The mixture A₁₀B₁₀ in a three-dimensional trap, with Gaussian forces

Ten bosons A of mass 3 and ten bosons B of mass 1 move in ℝ³, each with p²/2m + ½mx² (ħ = ω = 1). A pair at distance r has V = −0.4 exp(−r²/2.25) for AA, V = −0.4 exp(−r²/2.25) for AB and V = −0.2 exp(−r²/2.25) for BB. E is the ground-state energy.

Bounds, including those on the pairs' levels, are rounded outwards (lower ones down, upper ones up). The gap and percentages come from the printed numbers.

The total mass is 30 + 10 = 40. Post's identity makes H − 3/2 a sum of pair terms ½wp² + ½kr² + V, with k = mm′/40 and w = (m + m′)²/(40mm′). Bazley's projection certifies their levels.
pair | number | k | w | √(wk) | first order | level ≥
AA | 45 | 9/40 | 1/10 | 0.1500 | 0.2250 − 0.2710 | −0.0623
AB | 100 | 3/40 | 2/15 | 0.1000 | 0.1500 − 0.1990 | −0.0852
BB | 45 | 1/40 | 1/10 | 0.05000 | 0.0750 − 0.0770 | −0.0224
So E ≥ 1.5 − 45 × 0.0623 − 100 × 0.0852 − 45 × 0.0224 = −10.8315.

The internal kinetic energy of A₁₀ and B₁₀ can be reshared, since any normalized mix of pᵢ − P/N, pⱼ − P′/N′ and two species' relative momentum is conjugate to r, with P and P′ their total momenta. A share s from N bosons of total mass M gives like pairs w = 4s/M, and n unlike pairs √w = Σ√(s(N − 1)²/Mn) + √((M + M′)²/40MM′n). A gives 0.65 (was 3/4) to AA and 0.35 (was 1/4) to AB; B gives 0.73 (was 3/4) to AB and 0.27 (was 1/4) to BB (0.28 s to optimize).
pair | w, rounded down | √(wk) | first order | level ≥
AA | 0.65 × 2/15 ≥ 0.086666 | 0.13964 | 0.2095 − 0.2776 | −0.0842
AB | [√(0.35 × 27/1000) + √(0.73 × 81/1000) + √(1/750)]² ≥ 0.14204 | 0.1032 | 0.1548 − 0.1955 | −0.0765
BB | 0.27 × 2/5 ≥ 0.10800 | 0.05196 | 0.0779 − 0.0750 | −0.0168
Now E ≥ 1.5 − 45 × 0.0842 − 100 × 0.0765 − 45 × 0.0168 = −10.6950.

From above take exp(−½Σar²), with a = 0.322 for AA, 0.136 for AB and 0.0478 for BB. A pair has ⟨r²⟩ = (3/2)R and ⟨exp(−r²/2.25)⟩ = (1 + R/2.25)^(−3/2), where R is its resistance in a network of conductances a. Modes within A have stiffness 10 × 0.322 + 10 × 0.136 = 4.58 and within B have stiffness 10 × 0.136 + 10 × 0.0478 = 1.838. Energies are rounded up.
pair | R | (3/4)a(1/m + 1/m′) | (3/4)kR | ⟨V⟩ | all such pairs
AA | 2/4.58 ≈ 0.436681 | 0.161000 | 0.073690 | −0.306555 | −3.233925
AB | (9/10)/4.58 + (9/10)/1.838 + 1/13.60 ≈ 0.7597 | 0.136000 | 0.042734 | −0.258552 | −7.981800
BB | 2/1.838 ≈ 1.08814 | 0.071700 | 0.020403 | −0.110674 | −0.835695
With the centre of mass, E ≤ −10.5514.

So −10.6950 ≤ E ≤ −10.5514. The gap 0.1436 is 0.32% of the trial state's Σ|⟨V⟩| = 44.6, and resharing closed 49% of Post's. Gaussians of the unrounded widths overshoot the reshared levels by totals of 0.0083 for AA, 0.0909 for AB and 0.0435 for BB, leaving 0.0009 for the trial state's extra kinetic energy and rounding. Without the trap this state has internal energy −20.559 or less, so some of the atoms bind by themselves.

Changing only AB gives:
V for AB | A's share to AB | Post | reshared | upper
0.4 exp(−r²/2.25) | 0.049 | 27.708 | 30.143 | 32.254
−0.2 exp(−r²/2.25) | 0.25 | 1.718 | 1.876 | 1.986
−0.8 exp(−r²/2.25) | 0.5 | −38.822 | −37.786 | −37.612